Temple and Schur bounds for Fe₃ as a triangle

All 3 sites are Fe³⁺ (s = 5/2). H = Σ J Sᵢ·Sⱼ over 3 bonds (model values, cm⁻¹):
J = 40 on 1–2
J = 36 on 2–3
J = 30 on 1–3
Bound E(S), the lowest energy of total spin S, and find the ground state's spin.

Bounds are rounded outwards (lower ones down, upper ones up), and the squared elements w and the terms of Schur's sum are rounded up. Errors and differences come from the printed numbers.

With S(…) summing spins, H is H₀ = 30 S₁·S₃ + 36 S(1,3)·S₂ plus V = 4 S₁·S₂. If S(1,3) has spin a, H₀ has Kambe's levels ε = −3 a(a+1) + 18 S(S+1) − 420. Also 4 S₁·S₂ ≥ −4×(5/2)×(5/2 + 1) = −35.

By Weyl, a sector's nth level is at least its nth ε − 35; ρ is this bound for n = 2. Its first Kambe state has ⟨H⟩ = η ≥ E, where each bond of V adds J × projection factors × the dot product of the groups it joins. V's squared elements w to other states follow from 6j symbols, and only nonzero ones are listed. Temple gives E ≥ η − Σw/(ρ − η) if η < ρ. The Schur complement gives E ≥ L if L < ρ and Σ w/(ε − 35 − L) ≤ η − L.

S = 3/2, 4 multiplets: a = 4 at ε = −412.5, 3 at −388.5, 2 at −370.5, 1 at −358.5.
  η = −412.5 + 4×(1/2)×(−25/2) = −437.5, and ρ = −423.5.
  To a = 3 at −388.5: w = 4²×75/28 < 42.86
  Temple: E ≥ −437.5 − 42.86/14 ≥ −440.57.
  Schur: L = −440.09 works, as 42.86/16.59 ≤ 2.584 ≤ 2.59.

S = 1/2, 2 multiplets: a = 3 at ε = −442.5, 2 at −424.5.
  η = −442.5 + 4×(1/2)×(−10) = −462.5, and ρ = −459.5.
  To a = 2 at −424.5: w = 4²×27/16 = 27
  Temple: E ≥ −462.5 − 27/3 ≥ −471.50.
  Schur: L = −466.41 works, as 27/6.91 ≤ 3.908 ≤ 3.91.

Diagonalization certifies −438.8572 ≤ E(3/2) ≤ −438.8571. Errors from that upper end, relative to η − E ≈ −437.5 + 438.8571 = 1.3571, with Schur and Ritz keeping the lowest Kambe states exactly:
  Weyl: ≥ −447.5 (637%)
  Temple: ≥ −440.57 (126%)
  1 state: ≥ −440.09 (91%), ≤ −437.5 (100%)
  2 states: ≥ −438.908 (3.8%), ≤ −438.787 (5.2%)
  3 states: ≥ −438.8587 (0.12%), ≤ −438.8548 (0.17%)
Second-order perturbation theory, −437.5 − 42.86/24 ≈ −439.29, is too low by 32% of η − E.

For other spins Weyl gives E(5/2) ≥ −387.5 from a = 5, E(7/2) ≥ −261.5 from a = 5, E(9/2) ≥ −99.5 from a = 5, and no less for the rest. So S = 1/2 is lowest, by between −438.8572 + 462.5 = 23.6428 and −438.8571 + 466.41 = 27.5529 cm⁻¹.